The spin of four strongly repelling electrons on a seven-site cluster with 12 bonds

The seven sites have one orbital each, and the 12 bonds are 1–2–3–4–5–6, 1–6, 1–7, 2–4, 2–6, 3–7, 4–6 and 5–7. The Hamiltonian is H = −t Σ hᵢⱼ + U Σ nᵢ↑nᵢ↓, where hᵢⱼ = Σσ (c†ᵢσ cⱼσ + h.c.) hops along a bond. Here t = 1, so energies are in units of t.

This finite Hubbard model holds four electrons, and E(S) is its lowest energy with total spin S. Which spin does the ground state have at large U, and from which U on can that be proved?

Each U that suffices for the proof is rounded up, as are bounds marked ≤. Ratios come from the printed numbers.

The one-electron levels are −3.50790, −0.75564, −0.61803 (twice), 1.61803 (twice) and 2.26354. The fully polarized state fills the lowest four, for an energy of −5.4996 at any U. Let T be the hopping, P project on states with no doubly occupied site, and Q = 1 − P. At U = ∞ only PTP is left.

S | multiplets in P | in Q | lowest of T | lowest of PTP
0 | 70 | 126 | −8.5271 | −5.4561
1 | 105 | 105 | −8.3895 | −5.6937
2 | 35 | 0 | −5.4996 | −5.4996

The triplet wins at U = ∞, and since that state feels no repulsion, its energy E* ≈ −5.6937 is an upper bound at every U. For another spin, let γ be the height of PTP above E*, and κ the depth of T below E*, so that Q(H − E*)Q ≥ U − κ. With B = QTP, the Schur complement shows that this spin lies above E* once U > κ + ‖B(PTP − E*)⁻¹B†‖, and more crudely once U > κ + ‖B‖²/γ. For S = 0 the crude value is about 2.8334 + 22.22/0.2376. Keeping all of QHQ gives the exact U at which the spin passes E*. Each value is rounded up and verified (0.04 s in all), and covers every larger U. S = 2 has no states in Q, and stays above E*.

S | κ | γ | ‖B‖² | U that suffices: crude | with the resolvent | with all of QHQ
0 | 2.8334 | 0.2376 | 22.22 | 96.4 | 64.3 | 57.9

So the ground state is a triplet for every U ≥ 57.9. The crude test asks for 1.66 times that, and the resolvent for 1.11 times. The triplet's own energy is lower at finite U, and an upper bound found at one U holds for all smaller U. Using it in place of E* extends the proof a step at a time.

from U | E(1) ≤ | first other spin to reach it | proved down to U
57.9 | −5.8758 | 0 | 31.3
31.3 | −6.0215 | 0 | 22.3
22.3 | −6.1419 | 0 | 17.7
17.7 | −6.2443 | 0 | 14.9
14.9 | −6.3323 | 0 | 13
13 | −6.4092 | 0 | 11.6
11.6 | −6.4783 | 0 | 10.5
10.5 | −6.5420 | 0 | 9.61

Together these prove S = 1 for all U ≥ 9.61, where we stop. Uncertified values of E(S) − E*, for the spins that depend on U, are:

U | S = 0 | S = 1
2 | −1.975 | −2.015
5 | −1.352 | −1.391
10 | −0.819 | −0.881
20 | −0.382 | −0.494
50 | −0.035 | −0.210
100 | 0.097 | −0.107
200 | 0.166 | −0.054

Other electron numbers N < 7 go the same way. Near ties at U = ∞ are left undecided.

N | E* | other S | κ | γ | ‖B‖² | U with the resolvent | with all of QHQ
2 | −5.8709 (S = 0) | 1 | −1.6074 | 1.6074 | 0.00 | 0 | 0
3 | −5.8194 (S = 1/2) | 3/2 | −0.9378 | 0.9378 | 0.00 | 0 | 0
5 | −5.0897 (S = 3/2) | 1/2 | 4.0554 | 0.3869 | 22.50 | 49 | 42.7
5 | the same | 5/2 | −1.2081 | 1.2081 | 0.00 | 0 | 0
6 | −2.925 (S = 0 or 1, within 0.01) | – | – | – | – | – | –